Torsional levels of 2-fluorobenzaldehyde

Let φ be the C(also bonded to C and F)–C–C–O dihedral angle of 2-fluorobenzaldehyde (SMILES O=Cc1ccccc1F). In cm⁻¹, on 2π-periodic functions,

H = −(d/dφ)F(d/dφ) + V, F = 1.65 − 0.08 cos φ + 0.16 cos 2φ,
V = 1375 + 371 cos φ − 1055 cos 2φ + 6 cos 3φ + 57 cos 4φ.

V was fitted to MP2/def2-TZVP energies along a relaxed scan (rms error 7 cm⁻¹), and F to the inverse reduced moment of inertia; the rounded numbers define H. Let E₀ < E₁ < … be the levels whose states are even in φ. Bound the ground level E₀ and the spacings above it, and find what they prove about the shape of 2-fluorobenzaldehyde. All claims are about this model, not about experiment.

Bounds, including derived ones, the tabulated min U and any figure marked "at least", are rounded outwards (lower ones down, upper ones up). Percentages come from the printed numbers.

Between 0° and 180°, V peaks at 86° (2499.2). The well at 0° has V = 754.000 and V″ = 2883.00, so its harmonic quantum is √(2·1.73000·2883.00) = 99.876 and its harmonic ground level 803.938. The well at 180° has V = 0.000 and V″ = 3733.00, so its harmonic quantum is √(2·1.89000·3733.00) = 118.789 and its harmonic ground level 59.395.

For any S(φ), Barta's inequality with exp S gives E₀ ≥ min U, where U = V − (FS′)′ − FS′². A cosine series S makes U a polynomial in cos φ, whose minimum is checked by Sturm's theorem.

S = −31.1 cos φ gives U ≈ 615.740 + 341.517 cos φ − 331.941 cos 2φ − 20.808 cos 3φ + 95.688 cos 4φ, with the minima 688 at 21° and 58.602 at 173°.

S = −37.92 cos φ − 1.69 cos 2φ gives a U with the minima 58.989 at 53° and 58.804 at 173°.

S = −38.71803 cos φ − 0.897773 cos 2φ + 0.433457 cos 3φ gives a U with the minima 103 at 83°, 59.016799 at 168° and 59.016809 at 180°.

cosines in S | best min U found | distance to the upper bound 59.017754, relative to the zero-point energy 59.0 | time
1 | 58.60 | 0.71% | 70 ms
2 | 58.80 | 0.37% | 100 ms
3 | 59.01679 | 0.0016% | 200 ms

Excited levels need another argument. Keep cos mφ for m ≤ M. Within the omitted waves H ≥ 1.48m², and only the first 4 of them couple back, so a finite matrix bounds every level from below. That floor passes E₄ only from m ≈ √(803.7/1.48) = 23.3. The upper ends are Ritz values, and the results after this table use M = 42. Rows that would repeat the one above are left out.

M | E₀ | E₄ | time
6 | [−247, 100] | [151, 1728] | 6 ms
12 | [−58, 61] | [374, 1025] | 9 ms
18 | [59.002, 59.021] | [559, 819] | 10 ms
24 | [59.017751, 59.017754] | [762, 804] | 20 ms
30 | [59.017753, 59.017754] | [803.662857, 803.662858] | 30 ms

In this table Barta's bound with 3 cosines is passed at M = 24. The lowest harmonic level, 59.395, is too high by at least 0.37.

With E₁ in [294.0498, 294.0499], the spacing E₁ − E₀ is 235.03 to 235.04. The same truncation works in the other sector, where the bounds are subtracted before rounding. Among sin mφ, the lowest level is 117.96 to 117.97 above E₀. E₀ is about 2440.2 below the lowest peak, at 86°.

Which levels belong to the well at 0°? A Ritz vector's residual, over the certified distance to the neighbouring levels, bounds the error in any probability (Davis–Kahan), here by 4×10⁻⁸. The weights from 0° to 86°, with its symmetric images, are:

level | energy | weight
E₀ | [59.017753, 59.017754] | ≤ 0.001
E₁ | [294.0498, 294.0499] | ≤ 0.001
E₂ | [525.1002, 525.1003] | ≤ 0.001
E₃ | [751.4551, 751.4552] | ≤ 0.001
E₄ | [803.662857, 803.662858] | ≥ 0.999

So E₄ is the first of these levels to lie mostly in that range, and it is below the well's rim, 2499.2. That conformer of 2-fluorobenzaldehyde is 744.64 to 744.65 cm⁻¹ above the ground level. Against the well at 180°, the minima alone would say 754.00, and the harmonic levels 744.54.

Gaps and ratios use the printed bounds unless stated. Intermediate decimals and uncertified values are each rounded from full precision, but the harmonic levels and the differences between wells use the printed ones.